Checking a proposed bound for a compass model in a field on a graph of five sites and seven bonds

Each site has a spin ½ with Pauli matrices X, Y, Z, and a string is a product of these. A bound on the lowest eigenvalue E₀ is claimed by adding the numbered lines. Is the proof sound, and is the claim true?
  (a) H = −X₁X₂ − Z₁Z₃ − 4Y₁Y₄ − Z₂Z₃ − 4Y₂Y₄ − 4X₃X₄ − 4Z₄Z₅ − Y₁ − Y₂ − Y₃ − 2Y₄ − 2Y₅
    (1) −Y₁ ≥ −1
    (2) −X₁X₂ − Z₁Z₃ − 4Y₁Y₄ ≥ −4, as when one string is ±1 the rest have mean 0
    (3) −Y₂ ≥ −1
    (4) −Z₂Z₃ − Y₃ ≥ −1, as when one string is ±1 the rest have mean 0
    (5) −4X₃X₄ − 4Y₂Y₄ − 4Z₄Z₅ ≥ −4, as when one string is ±1 the rest have mean 0
    (6) −2Y₄ ≥ −2
    (7) −2Y₅ ≥ −2
    Claim: E₀ ≥ −15
  (b) H = X₁X₂ + Y₁Y₃ + Z₁Z₄ + Z₂Z₃ + Y₂Y₄ + X₃X₄ + 4Z₄Z₅ − Y₁ − 2Y₂ − 2Y₃ − 2Y₄ − Y₅
    (1) Y₂Y₄ − 2Y₂ − 2Y₄ ≥ −3, as the strings commute, and their product keeps the three terms from all being negative
    (2) Y₁Y₃ − Y₁ − 2Y₃ ≥ −2, as one term is frustrated
    (3) X₁X₂ + Z₂Z₃ ≥ −√2, as these anticommute
    (4) X₃X₄ + Z₁Z₄ ≥ −√2, as these anticommute
    (5) 4Z₄Z₅ − Y₅ ≥ −√17, as these anticommute
    Claim: E₀ ≥ −5 − 2√2 − √17
  (c) H = −3Y₁Y₂ − 3Z₁Z₃ − 3X₁X₄ − 3X₂X₃ − 3Z₂Z₄ − 3Y₃Y₄ − 3X₄X₅ − Z₁ − Z₂ − Z₃ − Z₄ − Z₅
    (1) −3Z₂Z₄ − Z₂ − Z₄ ≥ −3, as one term is frustrated
    (2) −Z₁ ≥ −1
    (3) −3Y₁Y₂ − 3Z₁Z₃ − 3X₁X₄ ≥ −3√3, as these anticommute
    (4) −3X₂X₃ − Z₃ − 3Y₃Y₄ ≥ −√19, as these anticommute
    (5) −3X₄X₅ − Z₅ ≥ −√10, as these anticommute
    Claim: E₀ ≥ −4 − 3√3 − √10 − √19

Proved bounds are rounded outwards (lower ones down, upper ones up). Percentages come from the rounded numbers as printed.

(a) Line by line:
(1) (−Y₁)² = 1, so the minimum is −1.
(2) (−X₁X₂ − Z₁Z₃ − 4Y₁Y₄)² = 18, so the minimum is −3√2, not −4. It is reached where no one string is ±1.
(3) (−Y₂)² = 1, so the minimum is −1.
(4) (−Z₂Z₃ − Y₃)² = 2, so the minimum is −√2, not −1. It is reached where no one string is ±1.
(5) (−4X₃X₄ − 4Y₂Y₄ − 4Z₄Z₅)² = 48, so the minimum is −4√3, not −4. It is reached where no one string is ±1.
(6) (−2Y₄)² = 4, so the minimum is −2.
(7) (−2Y₅)² = 4, so the minimum is −2.
The left sides add up to H. With lines (2), (4) and (5) corrected, the argument proves only E₀ ≥ −1 − 3√2 − 1 − √2 − 4√3 − 2 − 2 = −6 − 4√2 − 4√3 ≥ −18.5851, against the claimed −15.

For an upper bound, take these blocks side by side (unnormalized, with Z = 1 on ↑):
  −i|↑↑⟩ + |↑↓⟩ + |↓↑⟩ + i|↓↓⟩ on sites 1 and 2, with ⟨Y₁⟩ = ⟨Y₂⟩ = 1, ⟨Z₁⟩ = ⟨Z₂⟩ = ⟨X₁X₂⟩ = 0
  3|↑↑↑⟩ + 2i|↑↑↓⟩ + 3i|↑↓↑⟩ − 4|↑↓↓⟩ + 4i|↓↑↑⟩ − 3|↓↑↓⟩ − 2|↓↓↑⟩ − 3i|↓↓↓⟩ on sites 3, 4 and 5, with ⟨Y₃⟩ = ⟨Y₅⟩ = 18/19, ⟨Z₃⟩ = 0, ⟨Y₄⟩ = 17/19, ⟨X₃X₄⟩ = ⟨Z₄Z₅⟩ = 6/19
A term's mean is the product of its parts' means in the blocks. This gives ⟨H⟩ = −4·(17/19) − 4·(17/19) − 4·(6/19) − 4·(6/19) − 1 − 1 − 18/19 − 2·(17/19) − 2·(18/19) = −310/19 ≤ −16.3157. That is below the claimed bound, so the claim is false.

Hence −18.5851 ≤ E₀ ≤ −16.3157, a gap of 14% of the trial energy's depth below the spectrum's mean (at 0). Numerically (uncertified) E₀ ≈ −16.5436, so the lower bound has 90% of the slack.

(b) Line by line:
(1) (Y₂Y₄)(−Y₂) = −Y₄, so when the first two terms are negative the third is positive. The cheapest term to give up leaves −3.
(2) (Y₁Y₃)(−Y₁) = −Y₃, so when the first two terms are negative the third is positive. The cheapest term to give up leaves −2.
(3) (X₁X₂ + Z₂Z₃)² = 2, so the minimum is −√2.
(4) (X₃X₄ + Z₁Z₄)² = 2, so the minimum is −√2.
(5) (4Z₄Z₅ − Y₅)² = 17, so the minimum is −√17.
The left sides add up to H. So the proof is sound, and E₀ ≥ −5 − 2√2 − √17 ≥ −11.9516.

For an upper bound, take these blocks side by side:
  −4i|↑↑↑⟩ + 5|↑↑↓⟩ + 5|↑↓↑⟩ + 4i|↑↓↓⟩ − |↓↑↑⟩ − i|↓↑↓⟩ + i|↓↓↑⟩ − |↓↓↓⟩ on sites 1, 2 and 3, with ⟨Y₁⟩ = ⟨X₃⟩ = ⟨Y₁Y₃⟩ = 0, ⟨Z₁⟩ = 39/43, ⟨Y₂⟩ = 38/43, ⟨Y₃⟩ = 42/43, ⟨X₁X₂⟩ = −18/43, ⟨Z₂Z₃⟩ = −9/43
  −i|↑↑⟩ + |↑↓⟩ + 7|↓↑⟩ + i|↓↓⟩ on sites 4 and 5, with ⟨X₄⟩ = 0, ⟨Y₄⟩ = ⟨Y₅⟩ = 4/13, ⟨Z₄⟩ = ⟨Z₄Z₅⟩ = −12/13
This gives ⟨H⟩ = −18/43 + (39/43)·(−12/13) − 9/43 + (38/43)·(4/13) + 4·(−12/13) − 2·(38/43) − 2·(42/43) − 2·(4/13) − 4/13 = −5327/559 ≤ −9.5295.

Hence −11.9516 ≤ E₀ ≤ −9.5295, a gap of 25% of the trial energy's depth below the spectrum's mean (at 0). Numerically E₀ ≈ −9.6759, so the lower bound has 94% of the slack.

(c) Line by line:
(1) (−Z₂Z₄)(−Z₂) = Z₄, so when the first two terms are negative the third is negative too. The least value is −5, not −3.
(2) (−Z₁)² = 1, so the minimum is −1.
(3) (−3Y₁Y₂ − 3Z₁Z₃ − 3X₁X₄)² = 27, so the minimum is −3√3.
(4) (−3X₂X₃ − Z₃ − 3Y₃Y₄)² = 19, so the minimum is −√19.
(5) (−3X₄X₅ − Z₅)² = 10, so the minimum is −√10.
The left sides add up to H. With line (1) corrected, the argument proves only E₀ ≥ −5 − 1 − 3√3 − √19 − √10 = −6 − 3√3 − √10 − √19 ≥ −18.7174, against the claimed −4 − 3√3 − √10 − √19 ≈ −16.7173.

For an upper bound, start from the state with Z₁ = Z₂ = Z₃ = Z₄ = Z₅ = 1. With c = cos θ and s = sin θ, U = exp(iθG/2) has U†PU = cP + i·sPG if P anticommutes with G. Apply U in turn for
  G = X₄Y₅, c₁ = 15/17, s₁ = −8/17
  G = Y₁Z₃X₄, c₂ = 12/13, s₂ = −5/13
  G = X₂Y₃, c₃ = 12/13, s₃ = −5/13
  G = X₁Y₂Z₃, c₄ = 12/13, s₄ = 5/13
Only products of the fixed strings have nonzero means in the starting state, so ⟨Y₁Y₂⟩ = c₂c₃s₄ = 720/2197, ⟨Z₁Z₃⟩ = c₂c₃c₄ = 1728/2197, ⟨X₁X₄⟩ = −s₂ = 5/13, ⟨X₂X₃⟩ = −s₃ = 5/13, ⟨Z₂Z₄⟩ = c₁c₂c₃c₄ = 25920/37349, ⟨Y₃Y₄⟩ = 0, ⟨X₄X₅⟩ = −s₁ = 8/17, ⟨Z₁⟩ = c₂c₄ = 144/169, ⟨Z₂⟩ = c₃c₄ = 144/169, ⟨Z₃⟩ = c₃ = 12/13, ⟨Z₄⟩ = c₁c₂ = 180/221, ⟨Z₅⟩ = c₁ = 15/17. This gives ⟨H⟩ = −3·(720/2197) − 3·(1728/2197) − 3·(5/13) − 3·(5/13) − 3·(25920/37349) − 3·(8/17) − 144/169 − 144/169 − 12/13 − 180/221 − 15/17 ≤ −13.4682. That does not contradict the claim.

On any set of mutually anticommuting strings P, Σ⟨P⟩² ≤ 1, because the operator Σ⟨P⟩P has the mean Σ⟨P⟩² and squares to that same number. These inequalities can be added with weights. The weighted sets
  2 × {Y₁Y₂, X₂X₃, Z₂}
  1 × {Y₁Y₂, Z₁Z₃, X₂X₃}
  6 × {Y₁Y₂, Z₁Z₃, X₁X₄}
  2 × {Y₁Y₂, X₁X₄, Z₁}
  3 × {X₂X₃, Z₂Z₄, Y₃Y₄}
  2 × {X₂X₃, Y₃Y₄, Z₃}
  4 × {Z₂Z₄, Y₃Y₄, X₄X₅}
  2 × {Y₃Y₄, X₄X₅, Z₄}
  2 × {X₄X₅, Z₅}
add up to 11⟨Y₁Y₂⟩² + 7⟨Z₁Z₃⟩² + 8⟨X₁X₄⟩² + 8⟨X₂X₃⟩² + 7⟨Z₂Z₄⟩² + 11⟨Y₃Y₄⟩² + 8⟨X₄X₅⟩² + 2⟨Z₁⟩² + 2⟨Z₂⟩² + 2⟨Z₃⟩² + 2⟨Z₄⟩² + 2⟨Z₅⟩² ≤ 24. By Cauchy–Schwarz, with each squared coupling divided by its coefficient in that sum,
  ⟨H⟩² ≤ 24·(9/11 + 9/7 + 9/8 + 9/8 + 9/7 + 9/11 + 9/8 + 1/2 + 1/2 + 1/2 + 1/2 + 1/2) = 18633/77,
so E₀ ≥ −15.5560. The claim is true, though its proof was not sound.

Hence −15.5560 ≤ E₀ ≤ −13.4682, a gap of 16% of the trial energy's depth below the spectrum's mean (at 0). Numerically E₀ ≈ −14.3239, so the lower bound has 59% of the slack.